Choosing moments to bound the energy of the dication of hexatriene in the Hubbard model

The neutral parent is C₆H₈, with the SMILES C=CC=CC=C. Its six carbons, numbered in that order, have one π orbital each, and the five bonds are 1–2–3–4–5–6. The Hamiltonian is H = −Σ tᵢⱼhᵢⱼ + U Σ nᵢ↑nᵢ↓, where hᵢⱼ = Σσ (c†ᵢσ cⱼσ + h.c.) hops along a bond. The hopping tᵢⱼ is 0.9 on 2–3 and 4–5, and 1.1 on the other bonds, with U = 8.

E₀ is the lowest energy of this finite lattice model with four π electrons. Which of 11 families of constraints raise a lower bound on it most cheaply?

Bounds are rounded outwards (lower ones down, upper ones up). Unless stated otherwise, gaps and percentages come from the printed numbers.

The Hückel levels are ±1.810, ±1.283 and ±0.573, so four free electrons close a shell below a gap of 0.710, at a total of −6.19. With the interaction, the best determinant found, which breaks spin symmetry with |n↑ − n↓| up to 0.76, gives E₀ ≤ −3.140, and a numerical eigenvector of spin 0 over 225 determinants gives E₀ ≤ −3.952. Their difference, 0.812, serves as the correlation energy.

A ground state makes the matrix ⟨A†B⟩ positive semidefinite for A, B in any list of operators, and has ⟨A†(Σnᵢ − 4)⟩ = 0, so the least ⟨H⟩ under these conditions is a lower bound. The first list has 1, cᵢσ, nᵢ, nᵢ↑nᵢ↓, cᵢ↑cᵢ↓, the spins Sᵢ and their adjoints. Averaging over spin rotations and the symmetry (1↔6, 2↔5, 3↔4) leaves 66 unknown moments, and the bound is −6.186, which up to rounding is no better than dropping the interaction. No state has the optimal moments found. They make atom 2 empty, single and double with probabilities p₀ = 0.132, p₁ = 0.868 and p₂ = 0.000, for which Cauchy–Schwarz limits √(⟨h₁₂⟩² + ⟨h₂₃⟩²) to √(8p₁)(√p₀ + √p₂) = 0.96, yet they have √(1.321² + 1.254²) = 1.82.

At atom 2 the equations of motion are
  [c₂↑, H] = −1.1c₁↑ − 0.9c₃↑ + 8n₂↓c₂↑,
  [n₂↓c₂↑, H] = 8n₂↓c₂↑ − 1.1(n₂↓c₁↑ − S⁻₂c₁↓ + c†₁↓c₂↑c₂↓) − 0.9(n₂↓c₃↑ − S⁻₂c₃↓ + c†₃↓c₂↑c₂↓).
They suggest some of these 11 candidates, each taken together with adjoints, spin-rotated images and i ↔ j:
- Hubbard operators: nᵢ↓cᵢ↑ on the 6 atoms
- hops: Σσ c†ᵢσ cⱼσ on the 5 bonds
- triplet pairs: cᵢ↑cⱼ↑ on the 5 bonds
- spin-dressed electrons: Sᶻᵢcⱼ↑ + S⁻ᵢcⱼ↓ on the 5 bonds
- charge-dressed electrons: nᵢcⱼ↑ on the 5 bonds
- spin twists: Sᵢ×Sⱼ on the 5 bonds
- assisted hops: Σσ (nᵢ,−σ − ½)c†ᵢσ cⱼσ on the 5 bonds
- distant pair dressings: c†ₖ↓cᵢ↑cᵢ↓ on the 4 pairs i, k two bonds apart
- distant hops: c†ᵢσ cₖσ′ on the 4 pairs i, k two bonds apart
- two-site density matrices: ρ ⪰ 0 on the 5 bonds
- three-site density matrices: ρ ⪰ 0 on the 4 connected triples

Each round tries every candidate left. The table gives the share of the remaining gap that it closes, and in brackets the moments that it adds. Of those that close at least 2% and a third of the round's largest share, the best per added moment is kept. A row ends when its family is kept. We stop after six rounds. Figures for sets whose bounds aren't printed use unrounded values.

candidate | round 1 | round 2 | round 3 | round 4 | round 5 | round 6
Hubbard operators | 50% (24) | 42% (16)
hops | 7% (37) | 31% (32) | 6% (32) | 0% (32) | 23% (20)
triplet pairs | 0% (6) | 0% (6) | 0% (6) | 0% (6) | 0% (4) | 0% (4)
spin-dressed electrons | 0% (48) | 21% (40) | 53% (60)
charge-dressed electrons | 5% (48) | 3% (40) | 26% (60) | 33% (86) | 42% (62) | 26% (62)
spin twists | 0% (6) | 0% (6) | 0% (6) | <0.1% (6) | 0% (4) | 0% (4)
assisted hops | 49% (98) | 35% (90) | 36% (88) | 11% (88) | 50% (52) | 47% (76)
distant pair dressings | 9% (32) | 0% (32) | 1% (44) | 4% (66) | 17% (54) | 13% (54)
distant hops | 0% (43) | 0% (43) | <0.1% (39) | 0.1% (32) | 0% (30) | 3% (40)
two-site density matrices | 67% (8)
three-site density matrices | 79% (150) | 38% (142) | 52% (136) | 49% (114)

round | added | moments | largest block | seconds for the kept set | E₀ ≥ | gap/correlation energy
1 | two-site density matrices | 74 | 6 | 0.1 | −4.700 | 92%
2 | Hubbard operators | 90 | 6 | 0.1 | −4.385 | 53%
3 | spin-dressed electrons | 150 | 11 | 0.2 | −4.156 | 25%
4 | three-site density matrices | 264 | 11 | 0.3 | −4.057 | 13%
5 | hops | 284 | 11 | 0.3 | −4.033 | 10%
6 | assisted hops | 360 | 21 | 0.4 | −3.995 | 5.3%

The spin-dressed electrons work together with the two-site density matrices: they raise the bound by under 0.001 in round 1, but by 0.158 in round 2. Once the two-site density matrices are in, the gain from three-site density matrices falls from 1.767 to 0.282. Leaving one family out of the final set multiplies its gap by 1.00 (two-site density matrices), 1.63 (Hubbard operators), 2.0 (spin-dressed electrons), 2.5 (three-site density matrices), 1.24 (hops) and 1.88 (assisted hops).

Here are some uncertified moments of the optima found, beside the symmetry-averaged trial state's. Some spin correlations are left out.

moment | round 1 | round 2 | round 6 | trial state
⟨n₁⟩ | 0.651 | 0.724 | 0.681 | 0.683
⟨n₂⟩ | 0.651 | 0.636 | 0.640 | 0.647
⟨n₃⟩ | 0.697 | 0.640 | 0.679 | 0.669
⟨n₁↑n₁↓⟩ | 0.009 | 0.009 | 0.008 | 0.008
⟨n₂↑n₂↓⟩ | 0.024 | 0.019 | 0.021 | 0.022
⟨n₃↑n₃↓⟩ | 0.028 | 0.011 | 0.016 | 0.015
⟨h₁₂⟩ | 1.062 | 1.003 | 0.996 | 1.003
⟨h₂₃⟩ | 1.147 | 0.961 | 0.897 | 0.900
⟨h₃₄⟩ | 1.157 | 0.962 | 0.822 | 0.766
⟨S₁·S₂⟩ | – | – | −0.205 | −0.218
⟨S₂·S₃⟩ | – | – | −0.182 | −0.183
⟨S₃·S₄⟩ | – | – | −0.187 | −0.136

With the multipliers checked in interval arithmetic, the families kept give −3.995 ≤ E₀ ≤ −3.952. For other values of U, here is the bracket with the first list and Hubbard operators, and the share of it that one more family closes.

U | 1 | 2 | 4 | 16
E₀ ≤ | −5.577 | −5.123 | −4.525 | −3.555
E₀ ≥ | −5.669 | −5.410 | −5.196 | −4.986
hops | 0% | 0% | 0% | 0%
triplet pairs | 0% | 0% | 0% | 0%
spin-dressed electrons | 82% | 83% | 82% | 77%
charge-dressed electrons | 71% | 70% | 69% | 66%
spin twists | 0% | 0% | 0% | 0%
assisted hops | 15% | 34% | 51% | 78%
distant pair dressings | 14% | 9% | 5% | 0.5%
distant hops | 0% | 0% | 0% | 0%
two-site density matrices | 31% | 47% | 54% | 67%
three-site density matrices | 69% | 76% | 80% | 81%